The Hartree–Fock weight in GeAs, from energy moments

GeAs has a bond of 2.26 Å, with z pointing from Ge to As. Ĥ is the Coulomb Hamiltonian of 9 electrons (56 more are frozen) in 8 orbitals: 12σ² 13σ² 14σ² 7π³ of Hartree–Fock (ROHF) in cc-pVTZ, and the 3 virtual combinations closest to the STO-3G space. Its rounded integrals define a finite-basis problem, not the continuum one. Energies are in mEh, with totals counted from E(ROHF) = −4309.623 Eh. The spin-averaged Fock levels are 12σ −769 (67% on As), 13σ −540 (61% on Ge), 14σ −327 (52% on Ge), 7π −300/−178, 8π 92/102 and 15σ 330 (54% on Ge). Percentages are uncertified weights of orbitals on atoms and, below, of vectors in excitations i → a of the ROHF determinant (only the largest are listed).

ψ is the lowest of 588 ²B₂ states (in C₂v), with energy E₀. Bound w = |⟨Φ|ψ⟩|², for the ROHF determinant Φ, from its Lanczos coefficients a_k (diagonal) and b_k, which encode its energy moments, and a sharp floor under the second level. Bounds are rounded outwards. Widths are taken from the printed bounds; other table entries, intermediate steps and diagnostics use unrounded values.

As exceptions, (V/D)², the share of the variance and the share of the slack come from the printed numbers.

The second ²B₂ level (93% 7π → 8π), rounded down, is β = 75. A verified Cholesky factorization of Ĥ − β plus a rank-one term proves that only ψ lies below it (this step needs the whole matrix, and is not timed below). So w is Φ's whole weight below 75. These are the heaviest excitations in ψ, each with the norm V and mean energy D of its part of ĤΦ, and the first-order weight (V/D)² (all uncertified):
excitation | coupling V | energy D | (V/D)² | weight in ψ
7π² → 8π² | 102 | 523 | 0.038 | 0.031
14σ 7π → 8π 15σ | 119 | 766 | 0.024 | 0.015
13σ² → 8π² | 80 | 824 | 0.0094 | 0.0079
7π → 8π | 7 | 126 | 0.0031 | 0.0077
14σ² → 15σ² | 67 | 848 | 0.0062 | 0.0035

Their V² make up 69% of the variance, b₁² = 226.20². With a₁ = 0, Cantelli's inequality gives w ≥ 75²/(75² + 226.20²) ≈ 0.099. Next, a₂ = 967.15, so the Ritz values are 483.575 ∓ √(483.575² + 226.20²) = −50.29 and 1017.44. As E₀ is below the first, averaging (Ĥ − 1017.44)² in Φ gives w ≤ (226.20² + 1017.44²)/1067.73² ≈ 0.953 (Gauss). For the other side, the pivots of the Lanczos matrix minus β start from d₁ = −75, with d₂ = 967.15 − 75 + 226.20²/75 = 1574.4. Closing the chain with a* = β + b₂²/d₂ = 75 + 457.21²/1574.4 = 207.8 makes β an eigenvalue, with the levels −116.5, 75 and 1216.4 (Gauss–Radau) and the lowest eigenvector (1, −0.5151, 0.7263). No spectrum with these moments has less weight below β (Chebyshev–Markov–Stieltjes), so w ≥ 1/(1 + 0.5151² + 0.7263²) ≈ 0.557.

Repeating this for 10 steps (2 ms to find a_k and b_k), the lowest levels also enclose E₀ (Lehmann, Ritz). The last column uses the uncertified w = 0.91526:
k | a_k | b_k | d_k | a* | E₀ ≥ | E₀ ≤ | w ≥ | w ≤ | width/(1 − w)
1 | 0 | 226 | −75 | −607 | −682.2 | 0 | 0.099 | 1 | 11
2 | 967 | 457 | 1574 | 208 | −116.6 | −50.2 | 0.557 | 0.953 | 4.7
3 | 1535 | 705 | 1327 | 449 | −71.3 | −57.2 | 0.807 | 0.936 | 1.5
4 | 1721 | 970 | 1271 | 815 | −64.0 | −59.0 | 0.873 | 0.929 | 0.66
5 | 1906 | 902 | 1091 | 821 | −61.9 | −59.8 | 0.896 | 0.923 | 0.32
6 | 1905 | 946 | 1083 | 901 | −61.15 | −60.26 | 0.906 | 0.920 | 0.17
7 | 2443 | 1369 | 1542 | 1290 | −60.85 | −60.40 | 0.9106 | 0.9181 | 0.089
8 | 2326 | 816 | 1036 | 718 | −60.69 | −60.51 | 0.9132 | 0.9167 | 0.041
9 | 1568 | 798 | 850 | 823 | −60.634 | −60.555 | 0.9142 | 0.9160 | 0.021
10 | 1787 | 869 | 963 | 858 | −60.610 | −60.575 | 0.91480 | 0.91565 | 0.010

At k = 3, 84% of the slack is in the lower bound, whose spectrum puts 0.14 at 75. The true second level has 0.0015, and the heaviest excited levels have 0.011 at 173 (75% 7π → 8π), 0.0097 at 362 (54% 7π² → 8π²) and 0.0060 at 539 (49% 13σ → 15σ), uncertified. Lowering β to 7 or −33 would leave w ≥ 0.583 or 0.170. Knowing E₀ = −60.59 would give Eckart's w ≥ 75/135.59 ≈ 0.553, and Gordon's w ≤ 1/(1 + (60.59/226.20)²) ≈ 0.934, and then [0.863, 0.924] at k = 2, [0.901, 0.920] at k = 3 and [0.9096, 0.9170] at k = 4.

Varying Ge–As, with new orbitals each time:
Ge–As | b₁ | a₂ | b₂ | β | w ≥ (Cantelli) | w at k = 2 | w later | heaviest excitation
2.26 Å | 226 | 967 | 457 | 75 | 0.099 | [0.557, 0.953] | [0.9132, 0.9167] at k = 8 | 3.1% 7π² → 8π²
2.60 Å | 232 | 847 | 442 | 22 | 0.008 | [0.297, 0.939] | [0.8616, 0.8663] at k = 10 | 4.4% 7π² → 8π²
3.10 Å | 209 | 716 | 399 | −28 | none | [0.040, 0.932] | [0.6177, 0.6210] at k = 15 | 16% 7π → 8π
3.60 Å | 167 | 753 | 247 | −39 | none | [0, 0.957] | [0.1183, 0.1224] at k = 17 | 51% 14σ 7π → 8π 15σ

So w falls at each step from 2.26 Å to 3.60 Å.